The Neumann gap of an undecomino

· A · · ·
· B · · C
D E F G H
I · · J ·
K · · · ·

With ∂ψ/∂n = 0 on the boundary of these 11 unit squares, the continuum −∇² has λ₁ = 0. Bound λ₂. Does the Payne–Weinberger bound for convex regions survive?

Bounds are rounded outwards (lower ones down, upper ones up). Widths and ratios come from the printed bounds.

Let m be the mean of ψ on a square. Over adjacent pairs, Σ(m − m′)² ≤ ∫|∇ψ|², and the variance within the squares is at most ∫|∇ψ|²/π². Adding the variances between and within them gives 1/λ₂ ≤ 1/a + 1/π², where a is the gap of the squares' graph Laplacian.

The graph is a tree. Join every pair of squares by its path. By Cauchy–Schwarz, 11/a is at most the largest total length of the paths through one link.

link | smaller side | sizes | each side's summed distances to it | total length
EF | CFGHJ | 5, 6 | 8, 9 | 5×6 + 6×8 + 5×9 = 123
FG | CGHJ | 4, 7 | 4, 15 | 4×7 + 7×4 + 4×15 = 116
DE | DIK | 3, 8 | 3, 16 | 3×8 + 8×3 + 3×16 = 96
DI | IK | 2, 9 | 1, 24 | 2×9 + 9×1 + 2×24 = 75
GH | CH | 2, 9 | 1, 23 | 2×9 + 9×1 + 2×23 = 73
BE | AB | 2, 9 | 1, 19 | 2×9 + 9×1 + 2×19 = 65
IK | K | 1, 10 | 0, 33 | 10 + 33 = 43
CH | C | 1, 10 | 0, 32 | 10 + 32 = 42
AB | A | 1, 10 | 0, 28 | 10 + 28 = 38
GJ | J | 1, 10 | 0, 25 | 10 + 25 = 35

So a ≥ 11/123 and λ₂ ≥ 0.0886. The Laplacian has the diagonal (1, 2, 1, 2, 3, 2, 3, 2, 2, 1, 1). With 0.133 taken off it, the pivots are 0.867, 0.714, 0.867, 1.87, 0.930, 0.792, 1.60, 0.090, −2.01, 2.35, 0.0053. Only I's is negative, so a > 0.133 and λ₂ ≥ 0.131. From above, try a bilinear ψ with these corner values:

  ·  −9  −9   ·   ·   ·
  ·  −8  −9   ·  21  21
−13  −9  −3   9  18  20
−15 −12  −1  11  16  19
−18 −18   ·  15  14   ·
−20 −20   ·   ·   ·   ·

Summed from A to K, ∫|∇ψ|² = (4 + 124 + 34 + 112 + 460 + 888 + 310 + 52 + 144 + 66 + 24)/6 = 1109/3, ∫ψ² = (2758 + 1942 + 14416 + 5458 + 1630 + 1020 + 6712 + 12016 + 9000 + 7080 + 13008)/36 = 18760/9 and ∫ψ = 1/2. Without its mean, ψ gives λ₂ ≤ 0.178. On triangles of diameter h, Crouzeix–Raviart elements with Liu's correction, and conforming linear ones, give these lower and upper bounds:

h | edges | lower | upper | width/upper | time
1 | 78 | 0.142 | 0.181 | 22% | 6 ms
1/2 | 288 | 0.152 | 0.168 | 9.5% | 10 ms
1/4 | 1104 | 0.1569 | 0.1631 | 3.8% | 20 ms
1/8 | 4320 | 0.1587 | 0.1612 | 1.6% | 0.1 s (also bounding λ₃ to λ₆)

The farthest corners are 5 apart across and 4 in height. For a convex region, Payne and Weinberger would give λ₂ ≥ π²/41 ≥ 0.240. Here that is false: it is 1.49 times the upper bound 0.1612, and the bilinear trial state already refutes it.